Free energy of the hard-core lattice gas on the kagome lattice with second neighbours

The infinite kagome lattice with second neighbours has sites A, B and C in each cell (x,y). The bonds are A–B, A–B(−1,0), A–B(0,−1), A–B(−1,1), A–C, A–C(−1,0), A–C(0,−1), A–C(1,−1), B–C, B–C(1,0), B–C(0,−1), B–C(1,−1) and their translates, where a bare letter means cell 0. Each site holds n = 0 or 1 particles. The Boltzmann weight has a factor (1 − nᵢnⱼ) for each bond and (2/3)^nᵢ for each site. Z sums these weights on a box of N sites with free boundaries. Bound p = lim (ln Z)/N, which is −βf per site.

Bounds are rounded outwards (lower ones down, upper ones up). Gaps and percentages come from the printed numbers.

Give the states 0, 1 independent probabilities (1, 0) on A and B; (3/5, 2/5) on C, which breaks no exclusion. By Gibbs–Bogoliubov, p is at least any state's entropy plus its mean log weight, here 0.2243 + (2/15) ln(2/3), so p ≥ 0.1702.

Order the sites by y, then x, then letter, and write the weight as a product of one factor W per site, which depends on that site and on a few earlier ones, its shield. Summing over the last site turns its W into a number R(shield), and so on backwards, so each site multiplies Z by between min R and max R. Moving a positive factor from some sites in one W to their translates in another leaves p unchanged, and can make R more even. Each site is numbered 0, and its shield 1, 2, … is the first k of its list, but always includes those before the semicolon, with which it interacts.
A: C(−1,0), B(−1,0), C(1,−1), C(0,−1), B(0,−1); A(1,−1), C(2,−1), B(1,−1), C(−2,0), A(2,−1), A(−1,0), C(3,−1)
B: A, C(1,−1), A(1,−1), C(0,−1); C(2,−1), B(−1,0), B(1,−1), C(−1,0), A(2,−1), C(3,−1), B(2,−1), C(−2,0)
C: B, A, B(−1,0); C(−1,0), C(2,−1), C(1,−1), B(1,−1), C(−2,0), A(2,−1), A(−1,0), C(3,−1), B(2,−1)
States that break an exclusion within the shield cannot occur, and are left out.

With nothing moved, only the sites that interact with site 0 matter.
A: With the exclusion already obeyed on 1–2, 2–4, 3–5 and 4–5, W = (1 − n₀n₁)(1 − n₀n₂)(1 − n₀n₃)(1 − n₀n₄)(1 − n₀n₅) · (2/3)^n₀, so R(00000) = 1 + 2/3 = 5/3, and otherwise R = 1.
B: With the exclusion already obeyed on 1–2, 2–3, 1–4 and 3–4, W = (1 − n₀n₁)(1 − n₀n₂)(1 − n₀n₃)(1 − n₀n₄) · (2/3)^n₀, so R(0000) = 1 + 2/3 = 5/3, and otherwise R = 1.
C: With the exclusion already obeyed on 1–2 and 2–3, W = (1 − n₀n₁)(1 − n₀n₂)(1 − n₀n₃) · (2/3)^n₀, so R(000) = 1 + 2/3 = 5/3, and otherwise R = 1.
Hence 1 × 1 × 1 ≤ e^(3p) ≤ 5/3 × 5/3 × 5/3, and 0.000 ≤ p ≤ 0.511.

At k = 3, move factors from 2 of A to 0 of B; 1 of B to 0 of A; 2 of C to 0 of A; 1 of C to 0 of B and 3 of C to 0 of B.
A: With the exclusion already obeyed on 1–2, 2–4, 3–5 and 4–5, W = (1 − n₀n₁)(1 − n₀n₂)(1 − n₀n₃)(1 − n₀n₄)(1 − n₀n₅) · (2/3)^n₀ · (4/3)^(−n₀ + n₂) · (3/5)^n₀, so R(00000) = 1 + 3/10 = 13/10, R(01000) = R(01001) = R(01100) = 4/3, and otherwise R = 1.
B: With the exclusion already obeyed on 1–2, 2–3, 1–4 and 3–4, W = (1 − n₀n₁)(1 − n₀n₂)(1 − n₀n₃)(1 − n₀n₄) · (2/3)^n₀ · (3/4)^(n₀ − n₁) · (7/9)^(2n₀), so R(0000) = 1 + 49/162 = 211/162, R(1000) = R(1010) = 4/3, and otherwise R = 1.
C: With the exclusion already obeyed on 1–2 and 2–3, W = (1 − n₀n₁)(1 − n₀n₂)(1 − n₀n₃) · (2/3)^n₀ · (5/3)^n₂ · (9/7)^(n₁ + n₃), so R(000) = R(010) = 1 + 2/3 = 5/3, R(001) = R(100) = 9/7, R(101) = 81/49.
Hence 1 × 1 × 9/7 ≤ e^(3p) ≤ 4/3 × 4/3 × 5/3, and 0.083 ≤ p ≤ 0.363.

At k = 6, move factors from 1 of B to 0 of A; 3 of B to 0 of A; 2 of B to 0 of C; 4 of B to 0 of C; 2 of C to 0 of A; 1,3 of B to 0,6 of A and 2,4 of B to 0,4 of C.
A: With the exclusion already obeyed on 1–2, 2–4, 3–5, 4–5, 3–6, 4–6 and 5–6, W = (1 − n₀n₁)(1 − n₀n₂)(1 − n₀n₃)(1 − n₀n₄)(1 − n₀n₅) · (2/3)^n₀ · (3/5)^(2n₀ − n₀n₆) · (3/4)^n₀, so R(000000) = 1 + 9/50 = 59/50, R(000001) = 1 + 3/10 = 13/10, and otherwise R = 1.
B: With the exclusion already obeyed on 1–2, 2–3, 1–4, 3–4, 1–6 and 4–6, W = (1 − n₀n₁)(1 − n₀n₂)(1 − n₀n₃)(1 − n₀n₄) · (2/3)^n₀ · (5/3)^(n₁ − n₁n₃ + n₂ − n₂n₄ + n₃ + n₄), and R = 1 + 2/3 = 5/3 always.
C: With the exclusion already obeyed on 1–2, 2–3, 2–4, 3–4, 1–6 and 2–6, W = (1 − n₀n₁)(1 − n₀n₂)(1 − n₀n₃) · (2/3)^n₀ · (3/5)^(2n₀ − n₀n₄) · (4/3)^n₂, so R(000000) = R(000001) = R(000010) = R(000011) = 1 + 6/25 = 31/25, R(000100) = R(000101) = R(000110) = R(000111) = 1 + 2/5 = 7/5, R(010000) = R(010010) = 4/3, and otherwise R = 1.
Hence 1 × 5/3 × 1 ≤ e^(3p) ≤ 13/10 × 5/3 × 7/5, and 0.170 ≤ p ≤ 0.370.

Next, arbitrary moved factors are optimized for each side separately, the lower one by a local search. The upper bound is then the Markov entropy decomposition, which replaces the entropy per site by that of a site given its shield. Gaps are relative to Δ ≈ 0.246, the midpoint of the best bounds.
k | shield states | p ≥ | p ≤ | gap/Δ | time
3 | 25 | 0.231 | 0.308 | 31% | 0.2 s
4 | 27 | 0.231 | 0.285 | 22% | 0.2 s
5 | 41 | 0.231 | 0.285 | 22% | 0.2 s
6 | 56 | 0.233 | 0.259 | 11% | 0.3 s
8 | 130 | 0.2404 | 0.2491 | 3.5% | 0.4 s
10 | 276 | 0.2452 | 0.2485 | 1.3% | 0.7 s
12 | 661 | 0.2457 | 0.2472 | 0.61% | 2 s

Adding A(1,−1) for A, B(−1,0) for B and C(1,−1) for C at k = 6 divides the gap by 2.1, while adding C(2,−1) for B and C(2,−1) for C at k = 5 doesn't change it to the digits shown. The Bethe approximation, 0.2566, lies 3.8% of Δ above the best upper bound. At k = 10, the upper bound is 0.511 with nothing moved, 0.3077 with one-site factors, 0.2506 with pairs and 0.2485 with triples, as with all factors.

The local distribution that attains the k = 12 upper bound has, uncertified, ⟨nᵢ⟩ = 0.131, against 0.133 in the product state. With the weight (2/3)^(nᵢ) changed to w^(nᵢ), w = 20/33 gives p ≤ 0.2350 and w = 11/15 gives p ≤ 0.2598. As p is convex in ln w, with slope ⟨nᵢ⟩, chords to p ≥ 0.2457 prove 0.112 ≤ ⟨nᵢ⟩ ≤ 0.148, averaged over sites. For the entropy s = p − ⟨nᵢ⟩ ln(2/3) that means 0.291 ≤ s ≤ 0.308, out of ln 2 = 0.693.